9 to 23 fermions held together by a power-law potential

N identical fermions move in the three-dimensional continuum at zero total momentum, with H = Σpᵢ²/2m + Σv(rᵢⱼ) over all pairs and v(r) = r⁴. Units are ħ = m = 1. They have four spin states. Bound the bottom E of the spectrum when these hold 3 + 2 + 2 + 2, 4 + 4 + 4 + 3 or 6 + 6 + 6 + 5 particles.

Bounds are rounded outwards (lower ones down, upper ones up), with each boson energy in the summary rounded up. Gaps come from the printed numbers.

Pairs. At zero total momentum H is the sum over pairs of ap² + v with a = 2/N (Hall–Post), so an even pair is above that operator's lowest even level, and an odd pair above its lowest odd one. Even pairs outnumber odd ones by at most Σ(column − row) over the Young diagram whose columns are the spin populations.
Stars. H is also half the sum, over each choice of a central particle, of the others moving independently around it in ap² + v with a = 1/(N − 1) (Lévy-Leblond). They must fill its levels by Pauli's rule. Let Fₙ be the sum of the lowest n states; labels such as 1p count the levels within a partial wave. A spin state with n particles then contributes [(N − n)Fₙ + nFₙ₋₁]/2.
Upper bounds come from determinants of oscillator orbitals, the lowest being exp(−r²/2s), filled in the order x, y, z, xx, xy, xz, yy, …. With Q quanta, their internal kinetic energy is (Q + (3/2)(N − 1))/2s, and their potential energy is a sum of Talmi integrals Iₖ, the means of v in the densities r²ᵏ exp(−r²/2s). As v is convex in r², any tangent α + λr² lies below it, and that solvable problem bounds E from the same side (envelope theory).

N = 3 + 2 + 2 + 2. At a = 2/9 the even and odd levels are at least 1.394 and 2.607. The diagram gives 6, so at least 15 of the 36 pairs are odd, and E ≥ 21 × 1.394 + 15 × 2.607 ≥ 68.37. At a = 1/8 the lowest states are at or above 0.949 (1s) and 1.777 (1p ×3), so E ≥ 3 F₃ + 12 F₂ + 3 F₁ = 3 × 4.503 + 12 × 2.726 + 3 × 0.949 ≥ 49.06. The determinant has Q = 5 and ⟨H⟩ = 8.5/s + (75/4)I₀ + 12I₁ + (21/4)I₂. At s = 0.16, I₀, I₁, … ≈ 0.3840, 0.8960, 1.613, so ⟨H⟩ ≈ 53.13 + 26.42 and E ≤ 79.55. The tangent at r = 0.891 has α ≈ −0.63025 and λ ≈ 1.5878, so E ≥ 36α + 17√(18λ) ≥ 68.19.

N = 4 + 4 + 4 + 3. At a = 2/15 the even and odd levels are at least 0.991 and 1.855. The diagram gives 0, so on average at least 52.5 of the 105 pairs are odd, and E ≥ 52.5 × 0.991 + 52.5 × 1.855 ≥ 149.4. At a = 1/14 the lowest states are at or above 0.654 (1s) and 1.223 (1p ×3), so E ≥ 16.5 F₄ + 12 F₃ + 1.5 F₂ = 16.5 × 4.323 + 12 × 3.100 + 1.5 × 1.877 ≥ 111.3. The determinant has Q = 11 and ⟨H⟩ = 16/s + (165/4)I₀ + 45I₁ + (75/4)I₂. At s = 0.133, I₀, I₁, … ≈ 0.26533, 0.61911, 1.1144, so ⟨H⟩ ≈ 120.301 + 59.700 and E ≤ 180.1. The tangent at r = 0.839 has α ≈ −0.4955 and λ ≈ 1.408, so E ≥ 105α + 32√(30λ) ≥ 155.9.

N = 6 + 6 + 6 + 5. At a = 2/23 the even and odd levels are at least 0.745 and 1.395. The diagram gives −22, so on average at least 137.5 of the 253 pairs are odd, and E ≥ 115.5 × 0.745 + 137.5 × 1.395 ≥ 277.8. At a = 1/22 the lowest states are at or above 0.483 (1s), 0.905 (1p ×3) and 1.380 (1d ×5), so E ≥ 25.5 F₆ + 18 F₅ + 2.5 F₄ = 25.5 × 5.958 + 18 × 4.578 + 2.5 × 3.198 ≥ 242.3. The determinant has Q = 26 and ⟨H⟩ = 29.5/s + (627/8)I₀ + (843/8)I₁ + (239/8)I₂ + (189/8)I₃ + (63/4)I₄. At s = 0.109, I₀, I₁, … ≈ 0.1782, 0.4158, 0.7485, 1.176, 1.699, so ⟨H⟩ ≈ 270.64 + 134.69 and E ≤ 405.4. The tangent at r = 0.823 has α ≈ −0.45877 and λ ≈ 1.3547, so E ≥ 253α + 59√(46λ) ≥ 349.6.

Summary. The first bound puts every pair in the even level. The gap is between the best lower bound and the upper one, relative to the trial state's kinetic energy.
N | no Pauli rule | parity | stars | envelope | upper bound | gap
3 + 2 + 2 + 2 | 50.18 | 68.37 | 49.06 | 68.19 | 79.55 | 21% (parity)
4 + 4 + 4 + 3 | 104.0 | 149.4 | 111.3 | 155.9 | 180.1 | 20% (envelope)
6 + 6 + 6 + 5 | 188.4 | 277.8 | 242.3 | 349.6 | 405.4 | 21% (envelope)
Subtracting the energy of a Gaussian state of as many bosons proves that antisymmetry costs at least 68.37 − 50.82 = 17.55 for N = 9, 155.9 − 105.5 = 50.4 for N = 15 and 349.6 − 191.1 = 158.5 for N = 23.